The transverse-field Ising model on a triangulated polyhedron with 16 vertices, at Γ = 1

With Pauli matrices on 16 sites, H = C − Γ Σ Xᵢ and C = Σ J ZᵢZⱼ over 42 bonds:
J = 2 on 4–8, 4–14, 6–7, 6–15, 7–9, 8–9, 14–16, 15–16
J = 1 on 1–2, 1–6, 2–4, 7–8, 7–15, 8–14, 9–10, 10–12, 12–16, 14–15
J = −1 on the path 2–3–…–6, the path 10–11–…–14, 1–3, 1–5, 2–5, 3–6, 3–14, 3–15, 5–7, 5–8, 7–11, 8–13, 9–11, 9–13, 10–13, 11–15, 11–16, 13–16
Bound the lowest energy E₀.

Bounds are rounded outwards (lower ones down, upper ones up), and the values g(b) are rounded down before they are summed. Errors come from the printed bounds.

C is least, −22, in 2 configurations, such as {1,2,3,5,7,8,10…15} down, which frustrates 1–2, 3–4, 3–6, 4–5, 5–6, 7–8, 7–15, 8–14, 9–11, 9–13, 10–12, 11–16, 13–16, 14–15. So −22 − 16×1 = −38 ≤ E₀ ≤ −22. Give each site half of its bonds' energy, of size at most ½Σ|J|. Xᵢ anticommutes with that, so E₀ ≥ −4×√(1² + 2²) − 4×√(1² + 3²) − 4×√(1² + 3.5²) − 4×√(1² + 4²) ≥ −52.647. That ignores frustration. Sharing out only 0.15C, and bounding the rest by C's minimum, E₀ ≥ −0.85×22 − 4×√(1² + 0.3²) − 4×√(1² + 0.45²) − 4×√(1² + 0.525²) − 4×√(1² + 0.6²) ≥ −36.445.

No off-diagonal element is positive, so E₀ ≥ min Hψ/ψ over configurations, for any ψ > 0 (Barta). Take ψ = r^(C/2) with r = 0.781. If flipping site i raises C by 2bᵢ, then Hψ/ψ = Σ g(bᵢ) with g(b) = −b/2 − 0.781ᵇ, which is at least −4.139 at b = 8, −3.678 at 7, −3.227 at 6, −2.791 at 5, −2.373 at 4, −1.977 at 3, −1.61 at 2, −1.281 at 1, −1 at 0, −0.781 at −1, −0.64 at −2, −0.6 at −3, −0.688 at −4, −0.942 at −5, −1.407 at −6, −2.143 at −7, −3.225 at −8. The worst configuration at 8 of the 32 values of C:
C | configurations | down spins of the worst | Hψ/ψ
−22 | 2 | {1,2,3,5,7,8,10…15} | 4g(4) + 4g(3) + 8g(2) ≥ −30.28
−18 | 164 | {2,3,6,9,12,13,14} | g(8) + 2g(5) + g(4) + 6g(2) + 2g(1) + 4g(0) ≥ −28.316
−16 | 640 | {2,3,5,6,8,10,13,14} | g(7) + 2g(6) + 2g(4) + g(3) + g(2) + g(1) + 7g(0) + g(−1) ≥ −27.527
0 | 6040 | {1,3,4,5,7,8,10,11,13} | g(6) + 2g(4) + 2g(3) + 2g(2) + g(0) + g(−1) + 5g(−2) + g(−6) + g(−7) ≥ −23.678
12 | 2128 | {1,3,4,5,10,11} | g(7) + 2g(4) + g(2) + 2g(0) + 4g(−2) + g(−3) + g(−4) + 2g(−5) + 2g(−8) ≥ −24.216
22 | 220 | {1,2,3,5,7,11,13} | g(8) + 2g(2) + g(0) + g(−1) + g(−2) + g(−3) + 3g(−4) + g(−5) + 3g(−6) + g(−7) + g(−8) ≥ −22.975
42 | 8 | {1,3,5,11,13} | g(4) + g(−2) + 4g(−4) + g(−5) + 2g(−6) + 3g(−7) + 4g(−8) ≥ −28.85
50 | 2 | {3,5,11,13} | 4g(−4) + 4g(−6) + 4g(−7) + 4g(−8) ≥ −29.852
The other 24 values of C give at least −27.848, so Barta's bound is E₀ ≥ −30.28.

The eigenvector certifies −25.46031 ≤ E₀ ≤ −25.46030. It has mean X ≈ 0.52, and weight ≈ 0.29 on the 2 minima of C. Optimized Barta and Rayleigh bounds, with sizes counted after symmetry, and errors from that upper end relative to the 3.4603 that it gains below −22:
  log ψ ∝ C (1 parameter, 0.1 s): −30.257 (139%) and −24.769 (20%)
  a weight per bond (7 parameters, 0.2 s): −27.513 (59%) and −25.165 (8.5%)
  + ZᵢZⱼ at distance 2 (18 parameters, 0.5 s): −26.378 (27%) and −25.397 (1.8%)
  + all ZᵢZⱼ (23 parameters, 0.4 s): −26.290 (24%) and −25.414 (1.3%)
  + any function of each bᵢ (40 parameters, 2 s): −25.889 (12%) and −25.427 (0.96%)
Minimizing ⟨H⟩ subject only to ⟨O†O⟩ ≥ 0 needs no enumeration. It gives −27.575 (61%; 73 moments) with O spanned by 1 and single Paulis, −27.226 (51%; 246 moments, 0.2 s) with bond ZZ too and −25.677 (6.3%; 2261 moments, 14 s) with all bond strings.

The two simple lower bounds at other fields, each retuned, with wC shared out among the sites and the rest bounded by C's minimum:
Γ | w | anticommutation ≥ | r | Barta ≥ | E₀ ≤
0.25 | 0.05 | −25.65 | 0.647 | −23.29 | −22.19
3 | 0.45 | −65.34 | 0.883 | −56.27 | −52.24
10 | 1 | −168.02 | 0.9555 | −163.28 | −161.49